A strict-correlation bound on the ground state of four electrons hopping on 12 sites in a row

A finite lattice model has four spin-polarized electrons, at most one per site. The sites are at A 0, B 1, C 2, D 3, E 4, F 5, G 6, H 7, J 8, K 9, L 10, M 11. The Coulomb pair energy 36/r is rounded to w = 36, 18, 12, 9, 7, 6, 5, 5, 4, 4, 3 at distances r = 1, 2, 3, 4, 5, 6, 7, 8, 9, 10, 11. An attraction −w to each of A and B (−50 on the site itself) gives the rounded site energies v = A −86, B −86, C −54, D −30, E −21, F −16, G −13, H −11, J −10, K −9, L −8, M −7. With n_i counting the particles on site i, the Hamiltonian is Ĥ = T + Σ v_i n_i + W, where W is the total repulsion and T hops with amplitude −t = −5 along the bonds AB, BC, CD, DE, EF, FG, GH, HJ, JK, KL, LM. E₀ is its lowest eigenvalue.

Bounds are rounded outwards (lower ones down, upper ones up). Gaps come from the printed numbers.

The pair energies are
   B  C  D  E  F  G  H  J  K  L  M
A 36 18 12  9  7  6  5  5  4  4  3
B    36 18 12  9  7  6  5  5  4  4
C       36 18 12  9  7  6  5  5  4
D          36 18 12  9  7  6  5  5
E             36 18 12  9  7  6  5
F                36 18 12  9  7  6
G                   36 18 12  9  7
H                      36 18 12  9
J                         36 18 12
K                            36 18
L                               36

Upper bounds. Without hopping, the best configuration (list of occupied sites) is ABCM, with repulsion 36 + 18 + 3 + 36 + 4 + 4 = 101 and site energy −233, so E₀ ≤ −132. A trial vector from diagonalizing 495 states gives E₀ ≤ −147.512, with ⟨n⟩ = A 1.00, B 0.96, C 0.17, D 0.34, E 0.33, F 0.16, G 0.04, H 0.03, J 0.10, K 0.28, L 0.39, M 0.20. Gaps are relative to the 15.512 that hopping gains.

Lower bounds. For any potential u, Ĥ = (T + Σ (v_i + u_i) n_i) + (W − Σ u_i n_i). The first part describes free fermions, and is at least the sum of its lowest filled levels, which are rounded down here. The second is classical, and is at least its minimum over the 495 configurations.
1. Take u = 0. The filled levels sum to −91.350 − 81.443 − 54.257 − 31.664 = −258.714. The classical minimum is 43, at ADHM (tied with AEHM and AEJM). So E₀ ≥ −215.714 (gap 440%).
2. Take u = −v, which leaves bare hopping. The filled levels sum to −9.710 − 8.855 − 7.486 − 5.681 = −31.732. The classical minimum is 101 − 233 = −132, at ABCM. So E₀ ≥ −163.732 (gap 105%).
3. Take the mean field of the trial occupations, Σ_{j≠i} w_ij ⟨n_j⟩, rounded and shifted: u = (17, 25, 45, 23, 16, 12, 8, 5, 6, 5, 0, 0). The filled levels sum to −71.481 − 59.004 − 15.068 − 14.611 = −160.164. The classical minimum is 55 − 79 = −24, at ACFK (tied with ACFM). So E₀ ≥ −184.164 (gap 236%).
4. Maximize over u, which is Kohn–Sham theory with the strictly correlated functional, and round: u = (42, 62, 46, 23, 15, 11, 9, 8, 6, 4, 2, 0). The filled levels sum to −45.218 − 24.409 − 14.747 − 14.010 = −98.384. The classical minimum is 108 − 158 = −50, at ABCH (tied with 15 others). So E₀ ≥ −148.384 (gap 5.6%).

Before u is rounded, mixtures of the free ground states and of the classical minima share one density, A 1.00, B 0.92, C 0.18, D 0.32, E 0.32, F 0.18, G 0.08, H 0.07, J 0.14, K 0.28, L 0.34, M 0.17 (uncertified). The determinant of the filled levels is itself a trial state, with energy at most −146.7. The gap of 0.872 has two sources: the trial vector lies 0.300 above step 4's sum of levels and 0.572 above its classical minimum. Eight of the vector's likeliest configurations are
configuration | repulsion W | Σu | W − Σu above its minimum | probability
ABDL | 36 + 12 + 4 + 18 + 4 + 5 = 79 | 129 | 0 | 0.126
ABEL | 36 + 9 + 4 + 12 + 4 + 6 = 71 | 121 | 0 | 0.125
ABDK | 36 + 12 + 4 + 18 + 5 + 6 = 81 | 131 | 0 | 0.098
ABEK | 36 + 9 + 4 + 12 + 5 + 7 = 73 | 123 | 0 | 0.088
ABEM | 36 + 9 + 3 + 12 + 4 + 5 = 69 | 119 | 0 | 0.065
ABFL | 36 + 7 + 4 + 9 + 4 + 7 = 67 | 117 | 0 | 0.063
ABDM | 36 + 12 + 3 + 18 + 4 + 5 = 78 | 127 | 1 | 0.058
ABCL | 36 + 18 + 4 + 36 + 4 + 5 = 103 | 152 | 1 | 0.045

Changing the hopping, with u optimized anew and each gap relative to that hopping's gain:
t | E₀ ≥, with u = 0 | E₀ ≥, best u | E₀ ≤ | gap
1 | −213.2 | −134.132 | −133.855 | 15%
2 | −213.5 | −137.366 | −136.949 | 8.4%
5 | −215.8 | −148.384 | −147.512 | 5.6%
8 | −219.8 | −161.06 | −159.29 | 6.5%
20 | −250.9 | −220.25 | −215.48 | 5.7%
80 | −591.9 | −580.90 | −572.26 | 2.0%